Spin conditions in density-matrix bounds: Ge₂, (8e, 8o)

The bond length is set to 2.41 Å. H is the Coulomb Hamiltonian of 8 electrons in the 8 natural orbitals of a CASSCF/def2-SVP solution, averaged equally over ³B₁g and ¹Ag, with 28 inner orbitals (7 ag, 1 b₁g, 3 b₂g, 3 b₃g, 1 au, 7 b₁u, 3 b₂u, 3 b₃u) kept full. This finite model is defined by its integrals in double precision, and its lower bounds say nothing about the continuum.

Orbitals (D2h labels; main atomic weights):
1 (ag): σ; Ge 4s 83%, Ge 4p 16%
2 (b₁u): σ*; Ge 4s 83%, Ge 4p 17%
3 (ag): σ; Ge 4p 82%, Ge 4s 16%
4 (b₂u), 5 (b₃u): π; Ge 4p 99%
6 (b₂g), 7 (b₃g): π*; Ge 4p 99%
8 (b₁u): σ*; Ge 4p 81%, Ge 4s 16%

The determinant Φ with occupations |22211000⟩ and unpaired spins up lies at −4150.1586 hartree. E is H's lowest triplet eigenvalue, in millihartree (mEh) from there, and −E will be called the correlation energy. How much does each way of imposing the spin tighten the lower bound, and can the bounds order the triplet and the singlet of this H?

Energy bounds are rounded outwards (lower ones down, upper ones up). The gaps and percentages that follow come from the printed numbers.

⟨H⟩ is linear in the one- and two-electron density matrices (the moments), so its minimum under conditions that every state obeys is a lower bound, here certified in interval arithmetic. The minimizing moments are called the optimum. With annihilators a, occupations n = a†a and their total N, ⟨B†B⟩ ≥ 0 for any linear combination B of monomials aa (D), a†a† (Q) or a†a (G). For aaa (T1) or a†aa (T2), the three-electron terms cancel in ⟨B†B + BB†⟩ ≥ 0. T2′ is ⟨B†B + CC†⟩ ≥ 0, where C is of type a†aa and B adds single annihilators to it.

Full CI (292 ³B₁g functions) gives a state Ψ with the leading weights |22211000⟩ 0.919, |22200110⟩ 0.016, |22110101⟩ 0.010, |22101011⟩ 0.010, |22011002⟩ 0.0054, |11212100⟩ 0.0047 and occupations 1.980, 1.961, 1.952, 0.979, 0.979, 0.053, 0.053, 0.044. Another triplet lies only about 4.7 mEh higher, so an optimum may resemble a mixture of states more than Ψ. Ψ proves E ≤ −56.392 and is numerically exact, so a lower bound's gap to that is its own slack. The lowest singlet (¹Ag, led by |22202000⟩ 0.453, |22220000⟩ 0.453) is at most −36.112, the lowest quintet (⁵B₂g, led by |22111010⟩ 0.935, |21210110⟩ 0.020) is at most 6.4 and the lowest septet (⁷B₁u, led by |21111110⟩ 0.972, |12011111⟩ 0.012) is at most 157.8.

With only ⟨X(N − 8)⟩ = 0, for X = 1 or a†a, every spin is admitted. ⟨X(S_z − 1)⟩ = 0 admits every S ≥ 1. ⟨S²⟩ = 2 on spin-averaged moments admits mixtures, such as 2/3 singlet and 1/3 quintet (2/3×0 + 1/3×6 = 2). Those trial states give 2/3×(−36.112) + 1/3×6.4 ≈ −21.9, which is above E, so this mixture does no harm. One can also fix ⟨S²⟩ together with any S_z of the triplet. In the top component, S_z = 1, which is Ψ's and has 5 ↑ and 3 ↓ electrons, ⟨S₋S₊⟩ = 2 − 1×2 = 0, so ⟨XS₊⟩ = 0 as well.

Lower bounds on E, with gaps over the correlation energy:
imposed | moments | DQG | DQG+T1 | DQG+T1+T2′ | seconds | ⟨S²⟩ at DQG
no spin | 202 | −105.1 (86%) | −85.5 (52%) | −61.78 (9.6%) | 0.3/0.5/1.8 | 2.29
S², averaged | 202 | −104.2 (85%) | −84.9 (51%) | −59.91 (6.2%) | 0.2/0.4/1.8 | 2.00
S_z = 1 alone | 480 | −83.4 (48%) | −70.12 (24%) | −57.894 (2.7%) | 0.4/1.1/6.6 | 2.45
S², S_z = 0 | 480 | −103.5 (84%) | −83.4 (48%) | −59.76 (6.0%) | 0.5/1.2/6.3 | 2.00
S², S_z = 1, S₊ | 480 | −80.6 (43%) | −69.44 (23%) | −57.402 (1.8%) | 0.6/1.2/7.3 | 2.00

The top component closes 49% of the averaged DQG gap. In a true triplet, the projection theorem gives that component's n↑, n↓ = n/2 ± 1/2 ⟨s·S⟩ for an orbital with occupation n and spin s. At the DQG optima (uncertified):
orbital | n↑, n↓ in Ψ | top component | averaged n | averaged ⟨s·S⟩ | implied n↑, n↓
1 | 0.994, 0.986 | 0.987, 0.970 | 1.949 | −0.017 | 0.966, 0.983
2 | 0.981, 0.980 | 0.960, 0.952 | 1.903 | −0.045 | 0.929, 0.974
3 | 0.975, 0.977 | 0.960, 0.390 | 1.324 | 0.686 | 1.005, 0.319
4 | 0.971, 0.008 | 0.934, 0.300 | 1.262 | 0.688 | 0.975, 0.287
5 | 0.971, 0.008 | 0.934, 0.300 | 1.262 | 0.688 | 0.975, 0.287
6 | 0.044, 0.009 | 0.093, 0.036 | 0.121 | 0.016 | 0.069, 0.053
7 | 0.044, 0.009 | 0.093, 0.036 | 0.121 | 0.016 | 0.069, 0.053
8 | 0.022, 0.022 | 0.039, 0.017 | 0.059 | −0.033 | 0.013, 0.046
No triplet has n₃↑ = 1.005.

With S_z = 1 alone, the DQG optimum breaks ⟨XS₊⟩ = 0 for X = a†₅↓a₅↑.
term of XS₊ | Ψ | that optimum
a†₁↑a†₅↓a₅↑a₁↓ | 0.000 | −0.003
a†₂↑a†₅↓a₅↑a₂↓ | 0.000 | −0.003
a†₃↑a†₅↓a₅↑a₃↓ | −0.001 | 0.035
a†₄↑a†₅↓a₅↑a₄↓ | 0.000 | 0.056
n₅↓ − n₅↑n₅↓ | 0.001 | 0.062
a†₅↓a†₆↑a₆↓a₅↑ | 0.000 | 0.004
a†₅↓a†₇↑a₇↓a₅↑ | 0.000 | 0.009
a†₅↓a†₈↑a₈↓a₅↑ | 0.000 | −0.002
sum | 0.000 | 0.158

Even in the top component, the DQG optimum violates T1, for example on orbitals 5 [π] and 6 [π*]. For B = a₆↑a₅↓a₅↑ (braces are anticommutators), {B†, B} = n₅↑n₅↓n₆↑ + (1−n₅↑)(1−n₅↓)(1−n₆↑) = 1 − n₅↑ − n₅↓ − n₆↑ + n₅↑n₅↓ + n₅↑n₆↑ + n₅↓n₆↑ has the mean 0.008 in Ψ, but −0.014 in that optimum. Alone, this inequality gains next to nothing.

There too, the DQG optimum violates T2, for example on orbitals 4, 5 [π] and 6, 7 [π*]. Take B₁ = a†₄↑a₅↓a₅↑ and B₂ = a†₇↑a₆↑a₅↓.
rounded mean of | Ψ | DQG
{B₁†, B₁} = (1−n₄↑)n₅↑n₅↓ + n₄↑(1−n₅↑)(1−n₅↓) = n₄↑ − n₄↑n₅↑ − n₄↑n₅↓ + n₅↑n₅↓ | 0.013 | 0.053
{B₂†, B₂} = n₅↓n₆↑(1−n₇↑) + (1−n₅↓)(1−n₆↑)n₇↑ | 0.032 | 0.000
{B₁†, B₂} = −[n₅↓ + (1−n₅↓)]a†₅↑a†₇↑a₆↑a₄↑ = −a†₅↑a†₇↑a₆↑a₄↑ | 0.011 | 0.037
In the last column B₂ has a mean square of about zero, which by Cauchy–Schwarz leaves no room for such a cross term. For B = B₁ − 2B₂, ⟨B†B + BB†⟩ = 0.053 + 4×0.000 − 4×0.037 = −0.095, against 0.097 in Ψ. Alone, this 2×2 block gains next to nothing.

With averaged moments, the DQG optimum violates T1, for example on orbitals 5 [π] and 6 [π*]. For B = a₆↑a₅↓a₅↑, {B†, B} = n₅↑n₅↓n₆↑ + (1−n₅↑)(1−n₅↓)(1−n₆↑) = 1 − n₅↑ − n₅↓ − n₆↑ + n₅↑n₅↓ + n₅↑n₆↑ + n₅↓n₆↑ has the mean 0.018 in the averaged Ψ, but −0.037 in that optimum.

The singlet is bounded with averaged moments and ⟨S²⟩ = 0. With the top component's bounds and the two trial energies, that encloses its height above the triplet.
conditions | singlet ≥ | at least | at most
DQG | −82.5 | −82.5 − (−56.392) = −26.108 | −36.112 − (−80.6) = 44.488
DQG+T1 | −62.9 | −62.9 − (−56.392) = −6.508 | −36.112 − (−69.44) = 33.328
DQG+T1+T2′ | −40.21 | −40.21 − (−56.392) = 16.182 | −36.112 − (−57.402) = 21.290
DQG+T1+T2′ proves that the triplet is the lower of the two in these orbitals, and the last rung pins the splitting to a width of 5.108, or 25% of the trial energies' difference.